An octomino in the magnetic field B = 2.5

■ ■ · ■ ·
■ ■ ■ ■ ■

These unit squares have the origin at the picture's lower left corner. Bound the lowest eigenvalue λ₁ of the continuum (−i∇ − A)², with curl A = B and hard walls.

Bounds, including that on |A|, are rounded outwards (lower ones down, upper ones up). Percentages come from the printed bounds.

The flux is 2.5×8/2π = 3.18 quanta. Take A = B(−0.8y + 0.8, 0.2x − 0.5).

hull corner | A/B | squared
(0, 0) | (0.8, −0.5) | 0.89
(5, 0) | (0.8, 0.5) | 0.89
(5, 1) | (0, 0.5) | 0.25
(4, 2) | (−0.8, 0.3) | 0.73
(0, 2) | (−0.8, −0.5) | 0.89

So |A| ≤ 0.944B, and by the triangle inequality no √λₙ moves faster than 0.944 per unit of B. If the bound so carried for level n exceeds Ritz value n − 1, Lehmann–Goerisch restores tight lower bounds below n. Each step thus spends at least one level. At B = 0, where Lehmann–Goerisch starts the chain from Liu's bound on a higher level, 4.6985 ≤ λ₁ ≤ 4.6988. Each row carries one bound to the next field, checks it against the Ritz value below it, and encloses λ₁ there.

at the old B | new B | carried bound | Ritz | λ₁
λ₁₇ ≥ 40.01 | 0.02 | (√40.01 − 0.01888)² ≥ 39.77 | λ₁₆ ≤ 38.76 | 4.698 to 4.699
λ₁₆ ≥ 38.39 | 0.32 | (√38.39 − 0.2832)² ≥ 34.96 | λ₁₅ ≤ 34.43 | 4.705 to 4.706
λ₁₅ ≥ 34.13 | 0.5 | (√34.13 − 0.16992)² ≥ 32.17 | λ₁₄ ≤ 31.67 | 4.715 to 4.716
λ₁₄ ≥ 31.46 | 0.62 | (√31.46 − 0.11328)² ≥ 30.20 | λ₁₃ ≤ 29.76 | 4.724 to 4.725
λ₁₃ ≥ 29.58 | 0.66 | (√29.58 − 0.03776)² ≥ 29.17 | λ₁₂ ≤ 28.78 | 4.727 to 4.728
λ₁₂ ≥ 28.62 | 0.94 | (√28.62 − 0.26432)² ≥ 25.86 | λ₁₁ ≤ 25.45 | 4.757 to 4.758
λ₁₀ ≥ 24.93 | 1.22 | (√24.93 − 0.26432)² ≥ 22.36 | λ₉ ≤ 22.12 | 4.797 to 4.799
λ₉ ≥ 22.00 | 1.52 | (√22.00 − 0.2832)² ≥ 19.42 | λ₈ ≤ 19.21 | 4.852 to 4.853
λ₈ ≥ 19.17 | 1.8 | (√19.17 − 0.26432)² ≥ 16.92 | λ₇ ≤ 16.81 | 4.913 to 4.915
λ₇ ≥ 16.71 | 1.98 | (√16.71 − 0.16992)² ≥ 15.34 | λ₆ ≤ 15.22 | 4.958 to 4.960
λ₆ ≥ 15.16 | 2.08 | (√15.16 − 0.0944)² ≥ 14.43 | λ₅ ≤ 14.26 | 4.985 to 4.986
λ₅ ≥ 14.19 | 2.3 | (√14.19 − 0.20768)² ≥ 12.66 | λ₄ ≤ 12.53 | 5.048 to 5.049
λ₄ ≥ 12.47 | 2.5 | (√12.47 − 0.1888)² ≥ 11.17 | λ₃ ≤ 9.579 | 5.11123 to 5.11165

After 13 steps with 1231 quintic functions (3.8 s), 5.11123 ≤ λ₁ ≤ 5.11165, a width of 0.10% of the magnetic shift, which is about 5.11165 − 4.6985 = 0.41315. Also 8.315 ≤ λ₂ ≤ 8.323 and 9.572 ≤ λ₃ ≤ 9.579. The Landau bound λ₁ ≥ B reaches 49% of λ₁, and the diamagnetic bound, which is the field-free 4.6985, reaches 92%. Uncertified, the field-free state has the position covariance C ≈ [0.161, −0.017; −0.017, 0.133], so its shift B² det C/tr C ≈ 0.449 in the best linear gauge is 1.09 times the true one.